A renormalized lower bound for the spin-1 Ising chain with single-ion anisotropy

Each site n ∈ ℤ has a spin Sₙ of length 1 (ħ = 1), and

H = Σₙ [SˣₙSˣₙ₊₁ + 2 (Sᶻₙ)²].

Bound the ground-state energy per site, e, by consistent marginals that a matrix-product tensor compresses.

Bounds are rounded outwards (lower ones down, upper ones up). Gaps come from the printed numbers.

Turning every second spin by π about y makes the summand −SˣₙSˣₙ₊₁ + 2 (Sᶻₙ)², and all below is in that frame. Take the matrix-product state with A(+) = [[−8, 6], [6, 6]], A(0) = [[25, 3], [3, 13]] and A(−) = [[−8, 6], [6, 6]]. On the entries 11, 12, 22 of a symmetric M, its transfer map M → ΣAMAᵀ is [[753, −42, 81], [−21, 310, 111], [81, 222, 241]], with leading eigenvalue 765.58. Contracting with the fixed point [[0.869, −0.008], [−0.008, 0.131]] (shown rounded) on both sides gives ⟨SˣₙSˣₙ₊₁⟩ = 0.66697 and ⟨(Sᶻₙ)²⟩ = 0.19731, so e ≤ −0.2723. Bond dimension χ = 32 gives e ≤ −0.2732. The best product state found has −0.2500, which puts the correlation energy at about 0.0232. Gaps to −0.2732, in brackets below, are fractions of that.

Minimizing the energy over density matrices of a window whose left and right marginals agree gives e ≥ −0.415 on 2 sites (611%), −0.334 on 3 (262%), −0.307 on 4 (146%) and −0.295 on 5 (94%), the last in 2 s.

Beyond four sites, keep only ω = (1⊗W⊗1)ρ(1⊗W⊗1)ᵀ, of side 9χ², where W sends the inner spins to the product of their matrices: ++ → [[100, −12], [−12, 72]], +0 → [[−182, 54], [168, 96]], +− → [[100, −12], [−12, 72]], 0+ → [[−182, 168], [54, 96]], 00 → [[634, 114], [114, 178]], 0− → [[−182, 168], [54, 96]], −+ → [[100, −12], [−12, 72]], −0 → [[−182, 54], [168, 96]], −− → [[100, −12], [−12, 72]], and so on. If R and L multiply in one more spin's matrix on the right and on the left, the next length's ω′ ⪰ 0 has tr_right ω′ = (1⊗R)ω(1⊗R)ᵀ and tr_left ω′ = (L⊗1)ω(L⊗1)ᵀ. The state is also averaged over the rotation by π about z and the rotation by π about x, which the four-site ρ must respect. The true state meets all these conditions whatever the tensor, so each entry below is a lower bound on e. A column ends when it stalls, closes the gap or reaches a preset length. No bound was obtained with χ = 3.

sites | side of ρ | the tensor above
6 | 729 | −0.288 (64%), 0.2 s
8 | 6561 | −0.2815 (36%), 0.3 s
12 | 3¹² | −0.2771 (17%), 0.5 s
16 | 3¹⁶ | −0.2756 (10%), 0.7 s
24 | 3²⁴ | −0.2747 (6.5%), 1 s
32 | 3³² | −0.2745 (5.6%), 2 s

Compression leaves a gap of 0.0013 at best in this table, 17 times smaller than the 0.0218 of five full sites. A random χ = 2 tensor gives −0.292 (81%) on 12 sites. Altogether −0.2745 ≤ e ≤ −0.2732. The lower bound comes from the table's entry for 32 sites and χ = 2, and the upper from the state with χ = 32, by separate certificates that are not printed.

uncertified mean, in the turned frame | optimum on 32 sites, χ = 2 | a trial state of large χ
SˣₙSˣₙ₊₁ | 0.6344 | 0.6368
(Sᶻₙ)² | 0.1800 | 0.1818